Freezing one spin at a time: a lower bound for a 16-site piece of the square lattice in the Hubbard model

The sites, with one orbital each, lie on a square grid:

             1
 2   3   4   5   6
 7   8   9  10  11
            12  13  14
                15  16

The 21 nearest-neighbour bonds are 2–3–4–5–6, 7–8–9–10–11, 12–13–14, 15–16, 1–5, 2–7, 3–8, 4–9, 5–10, 6–11, 10–12, 11–13, 13–15 and 14–16. The Hamiltonian is H = −Σ tᵢⱼhᵢⱼ + U Σ nᵢ↑nᵢ↓, where hᵢⱼ = Σσ (c†ᵢσ cⱼσ + h.c.) hops along a bond. The hopping tᵢⱼ is 0.5 on the diagonals 1–4, 1–6, 2–8, 3–7, 3–9, 4–8, 4–10, 5–9, 5–11, 6–10, 9–12, 10–13, 11–12, 11–14, 12–15, 13–16 and 14–15, and 1 on the other bonds, with U = 6.

We bound E₀, the lowest energy of this finite lattice model with 16 electrons, from below using only 16×16 matrices.

Bounds are rounded outwards (lower ones down, upper ones up), unless marked “about”. Gaps and percentages come from the printed numbers.

The one-electron levels are −4.081, −3.075, −2.367, −1.101, −1.011, −0.010, 0.267, 0.469, 0.562, 0.939, 1.200, 1.363, 1.607, 1.626, 1.731 and 1.881, so 16 free electrons close a shell below a gap of 0.093. Minimizing the one-body part and the interaction separately gives about −21.82. From above, the best determinant found, which breaks spin symmetry with |n↑ − n↓| up to 0.94, gives −6.497 and a matrix-product state of bond dimension 200 gives E₀ ≤ −7.846, a correlation energy of 1.349.

Every multiplet has a state with eight electrons of each spin. Write H = H↑ + H↓, where H↑ has the up spins' one-body terms and half of the interaction. The down electrons don't move in H↑ (a Falicov–Kimball model), so its minimum is found by freezing them on eight sites, raising those by 3, and filling the lowest eight levels. H↓ has the same minimum. There are 12,870 patterns, and all were bounded in interval arithmetic in 0.6 s. These are the lowest eight and the highest two. A bond is cut if just one of its ends holds a frozen electron.

frozen on | equivalent patterns | nearest-neighbour bonds cut | moving electrons there | energy ≥
{3, 5, 7, 9, 10, 11, 13, 16} | 1 | 17 | 1.07 | −5.0446
{2, 4, 5, 8, 10, 11, 13, 16} | 1 | 17 | 1.07 | −5.0245
{2, 4, 5, 6, 8, 10, 13, 16} | 1 | 18 | 1.05 | −5.0104
{3, 5, 7, 9, 11, 12, 14, 15} | 1 | 21 | 0.96 | −5.0035
{3, 5, 7, 9, 11, 12, 13, 16} | 1 | 19 | 1.00 | −4.9746
{3, 5, 6, 7, 9, 10, 13, 16} | 1 | 18 | 1.03 | −4.9644
{1, 2, 4, 6, 8, 10, 13, 16} | 1 | 21 | 0.96 | −4.9565
{3, 5, 7, 9, 10, 11, 14, 15} | 1 | 17 | 1.03 | −4.8889
{2, 3, 7, 8, 13, 14, 15, 16} | 1 | 4 | 1.79 | −2.9405
{1, 2, 3, 4, 5, 6, 7, 8} | 1 | 4 | 1.61 | −2.8801

With {3, 5, 7, 9, 10, 11, 13, 16} frozen, the filled levels are −2.587, −1.963, −1.379, −0.413, −0.294, 0.270, 0.571 and 0.751, and the next is 2.469. Before rounding, the filled levels add up to the table's first energy, so E₀ ≥ 2×(−5.0446) = −10.0892. That closes 84% of the distance from −21.82 to the upper bound and leaves 166% of the correlation energy.

Nothing yet makes the frozen and the moving electrons share one density, as the two spins do at Sᶻ = 0 in any multiplet. Adding Σ wᵢ(nᵢ↑ − nᵢ↓) to H↑ and subtracting it from H↓ leaves H unchanged, and keeps the halves mirror images. A moving electron now pays wᵢ and a frozen one −wᵢ. The table gives densities per spin and site for the pattern above, each rounded on its own, and tuned values of w, with w₁ = 0.

site | frozen | moving | trial state | w
1 | 0 | 0.96 | 0.50 | 0
2 | 0 | 0.89 | 0.50 | 0.11
3 | 1 | 0.12 | 0.50 | 0.11
4 | 0 | 0.81 | 0.50 | 0.03
5 | 1 | 0.15 | 0.49 | −0.25
6 | 0 | 0.82 | 0.50 | 0.05
7 | 1 | 0.10 | 0.50 | 0.11
8 | 0 | 0.88 | 0.50 | 0.11
9 | 1 | 0.13 | 0.50 | 0.04
10 | 1 | 0.16 | 0.49 | −0.13
11 | 1 | 0.15 | 0.50 | −0.01
12 | 0 | 0.79 | 0.50 | 0
13 | 1 | 0.14 | 0.49 | −0.21
14 | 0 | 0.87 | 0.50 | 0.05
15 | 0 | 0.91 | 0.50 | 0.06
16 | 1 | 0.11 | 0.50 | 0.17

lowest patterns now | bonds cut | filled levels' sum ≥ | Σw over the pattern | energy ≥
{3, 5, 7, 9, 11, 12, 14, 15} | 21 | −4.8607 | 0.11 | −4.9707
{2, 4, 6, 8, 10, 12, 15, 16} | 16 | −4.5698 | 0.4 | −4.9698
{1, 2, 4, 6, 8, 10, 14, 15} | 19 | −4.6822 | 0.28 | −4.9622
{3, 4, 7, 9, 11, 12, 14, 15} | 16 | −4.5718 | 0.39 | −4.9618
{1, 3, 6, 7, 9, 12, 14, 15} | 17 | −4.5414 | 0.42 | −4.9614
{2, 4, 8, 9, 11, 12, 14, 15} | 16 | −4.5703 | 0.39 | −4.9603

So E₀ ≥ 2×(−4.9707) = −9.9414, and the gap shrinks by 7%, to 155% of the correlation energy. For other U and electron numbers N the same steps give:

U | N | a lowest pattern at w = 0 | bonds cut | E₀ ≥ | with tuned w | E₀ ≤ (determinant)
−4 | 16 | {1, 2, 4, 6, 8, 12, 14, 15} | 17 | −44.626 | −44.329 | −41.259
0.5 | 16 | {2, 4, 5, 8, 10, 11, 13, 16} | 17 | −20.153 | −20.016 | −19.787
2 | 16 | {2, 4, 5, 8, 10, 11, 13, 16} | 17 | −16.283 | −15.803 | −14.060
4 | 16 | {3, 5, 7, 9, 10, 11, 13, 16} | 17 | −12.626 | −12.234 | −8.813
8 | 16 | {3, 5, 7, 9, 11, 12, 14, 15} | 21 | −8.360 | −8.315 | −4.774
16 | 16 | {3, 5, 7, 9, 11, 12, 14, 15} | 21 | −4.879 | −4.855 | −2.448
6 | 10 | {1, 2, 3, 10, 15} | 10 | −18.662 | −18.201 | −14.921
6 | 12 | {2, 3, 4, 10, 14, 15} | 12 | −16.512 | −16.283 | −12.473
6 | 14 | {2, 4, 6, 8, 10, 14, 15} | 18 | −13.801 | −13.628 | −9.796
6 | 18 | {3, 4, 5, 8, 9, 10, 11, 12, 13} | 7 | −2.102 | −0.846 | 3.072
6 | 20 | {3, 4, 5, 6, 8, 9, 10, 11, 12, 13} | 5 | 8.505 | 9.792 | 13.080
6 | 22 | {3, 4, 5, 6, 8, 9, 10, 11, 12, 13, 14} | 5 | 20.995 | 22.077 | 24.355